Is there a gap in a weighted Fredkin chain?

Each site of an infinite chain has the states |u⟩, |d⟩, and H = Σhᵢ, where hᵢ acts on 3 consecutive sites as P₁ + 2P₂ + P₃, with orthogonal projectors on
P₁: |udu⟩ − 2|uud⟩
P₂: 2|dud⟩ − 3|udd⟩
P₃: the span of |duu⟩, |ddu⟩
Bound Δ, the infimum of the positive spectrum over all finite defects and domain walls between zero-energy states.

All bounds are rounded outwards (lower ones down, upper ones up). The percentage width comes from the printed bounds, as does the percentage after “at least”, which is rounded down.

The moves conserve the count N(d). Up to period 3, the repeating patterns on which no term acts are u and d.

Upper bounds. H maps a finite defect in such patterns only to other shapes and positions of it, and any positive level among these is at least Δ (z is the Bloch phase per step, tried at ±1). A search of hundreds of defects for low levels gave these examples:
- …uuu d uuu… only hops, in steps of 1. On it 5H = 10 − 2z − 2z⁻¹. At z = 1 this is 6/5.
- …ddd u ddd… only hops, in steps of 1. On it 13H = 39 − 12z − 12z⁻¹. At z = 1 this is 15/13.
- …uuu dudddddu ddd… reaches more than 1000 shapes. Keeping 3, 10, 40, 200, 1000 of them, always adding the narrowest neighbour (widths up to 8, 8, 8, 9, 11), and minimizing ⟨H²⟩/⟨H⟩, which ignores zero modes, gives Δ ≤ 4.34, 1.092, 1.0317, 1.0313, 1.0313.

On 4 sites, h₁+h₂ splits the strings on which it acts into connected classes:
uuud uudu uduu: [[4,−2,0], [−2,5,−2], [0,−2,6]]/5, eigenvalues 2/5, 1, 8/5
uudd udud: [[142,−86], [−86,53]]/65, characteristic polynomial 65x² − 195x + 2, eigenvalues 0.0103, 2.99
uddu duud dudu: [[155,0,−60], [0,117,−26], [−60,−26,53]]/65, characteristic polynomial 65x³ − 325x² + 435x − 103, eigenvalues 0.300, 1.86, 2.84
uddd dudd ddud: [[18,−12,0], [−12,26,−12], [0,−12,21]]/13, characteristic polynomial 169x³ − 845x² + 1104x − 324, eigenvalues 0.414, 1.50, 3.08
duuu (and 1 more with this spectrum): 1
dduu: 2

On 5 sites, h₁+h₂+h₃ has these lowest classes:
uuuud uuudu uuduu uduuu: [[4,−2,0,0], [−2,5,−2,0], [0,−2,10,−2], [0,0,−2,6]]/5, characteristic polynomial (x − 1)(25x³ − 100x² + 112x − 32), eigenvalues 0.439, 1, 1.28, 2.28
uuudd uudud uuddu uduud ududu: [[142,−86,0,0,0], [−86,105,0,−26,0], [0,0,207,0,−86], [0,−26,0,130,−26], [0,0,−86,−26,66]]/65, eigenvalues 0.289, 0.509, 2.07, 3.30, …
uuddd ududd uddud duudd dudud: [[142,−86,0,0,0], [−86,143,−60,0,0], [0,−60,195,0,−60], [0,0,0,207,−86], [0,0,−60,−86,93]]/65, eigenvalues 0.330, 0.820, 2.78, 3.76, …
udddu duddu dduud ddudu: [[155,−60,0,0], [−60,195,0,−60], [0,0,182,−26], [0,−60,−26,118]]/65, characteristic polynomial 845x⁴ − 8450x³ + 29765x² − 43244x + 21408, eigenvalues 1.06, 2.07, 2.90, 3.96
udddd duddd ddudd dddud: [[18,−12,0,0], [−12,26,−12,0], [0,−12,39,−12], [0,0,−12,21]]/13, characteristic polynomial 169x⁴ − 1352x³ + 3495x² − 3348x + 972, eigenvalues 0.518, 1.20, 2.37, 3.91
duuuu (and 1 more with this spectrum): 1

A short certificate, checked exactly, is M = 0.35{h₁,h₂} + 0.25{h₂,h₃} + 0.4{h₃,h₄} + 0.45{h₁,h₃} + 0.55{h₂,h₄} + {h₁,h₄} + ΣᵢΣ_P aᵢ(P) g(P) Pᵢ ≥ 0, where h = Σg(P) P:
projector | g | a₁, a₂, a₃, a₄ | g − Σa
P₁ | 1 | 0, 0.2, 0.25, 0.15 | 0.4
P₂ | 2 | 0.27, 0.6, 0.5, 0.23 | 0.4
P₃ | 1 | 0.01, 0.3, 0.28, 0.01 | 0.4
The anticommutators have total weight 1 at each distance up to 3, as in H², and farther terms commute and have products ≥ 0. So the translates of M add up to at most H² − 0.4H, and Δ ≥ 0.4.

Lower bounds. Let εₘ be the least nonzero level of m consecutive terms with open ends. Terms more than 2 apart commute, so their products are ≥ 0, and ‖h‖ ≤ 2. Squaring the block and adding its translates, as Knabe did, then gives Δ ≥ (mεₘ − 2² × 2)/(m − 2), which no length below makes positive. More flexibly, a semidefinite program makes Σᵢⱼhᵢhⱼ/(m − |i − j|) − γΣhᵢ/m + Y⊗1 − 1⊗Y ≥ 0 on the block, where Y acts on the excited states of m − 1 terms, within each class of strings that they connect. Over all translates Y cancels and only distant products are missing, so H² ≥ γH and Δ ≥ γ.
m | largest matrix | εₘ ≥ | in the class of | unknowns in Y | γ | seconds
3 | 5 | 0.2890 | uuudd | 24 | 0.225 | 0.05
4 | 9 | 0.3479 | uuuddd | 74 | 0.871 | 0.08
5 | 14 | 0.4422 | uuuuuud | 230 | 0.926 | 0.1
6 | 28 | 0.4422 | uuuuuuud | 762 | 1.019 | 0.4
7 | 48 | 0.4422 | uuuuuuuud | 2576 | 1.0287 | 5
8 | 90 | 0.4422 | uuuuuuuuud | – | not run | 0.1
9 | 165 | 0.4422 | uuuuuuuuuud | – | not run | 0.2

What mattered at m = 6. Each version of that inequality is limited by a worst block state (uncertified), whose products at distance 0, 1, … add up to about the best γ, in units of its energy. With Y = 0 it has ≈0, <1, 3, 78, 13, 6% of its energy on successive terms, whereas Y forces equal shares.
version | % of its energy in the leading parts of h | products by distance | γ
Y = 0 | P₁: 92, P₃: 4, P₂: 4 | 1.039, −0.336, −0.408, 0.041, 0.002, 0.0001 | 0.337
no products beyond distance 2 | P₃: 72, P₂: 25, P₁: 3 | 1.254, −0.335, −0.597 | 0.321
full | P₂: 49, P₁: 40, P₃: 11 | 1.495, −0.708, −0.316, 0.454, 0.035, 0.060 | 1.019

So 1.0287 ≤ Δ ≤ 1.0313, a width of 0.25% of the upper bound. The level ε₉ ≤ 0.4423, with ≈0, ≈0, ≈0, ≈0, ≈0, <1, 5, 58, 37% of its energy on successive terms, lies at least 57% below Δ: the ends put it inside the bulk gap.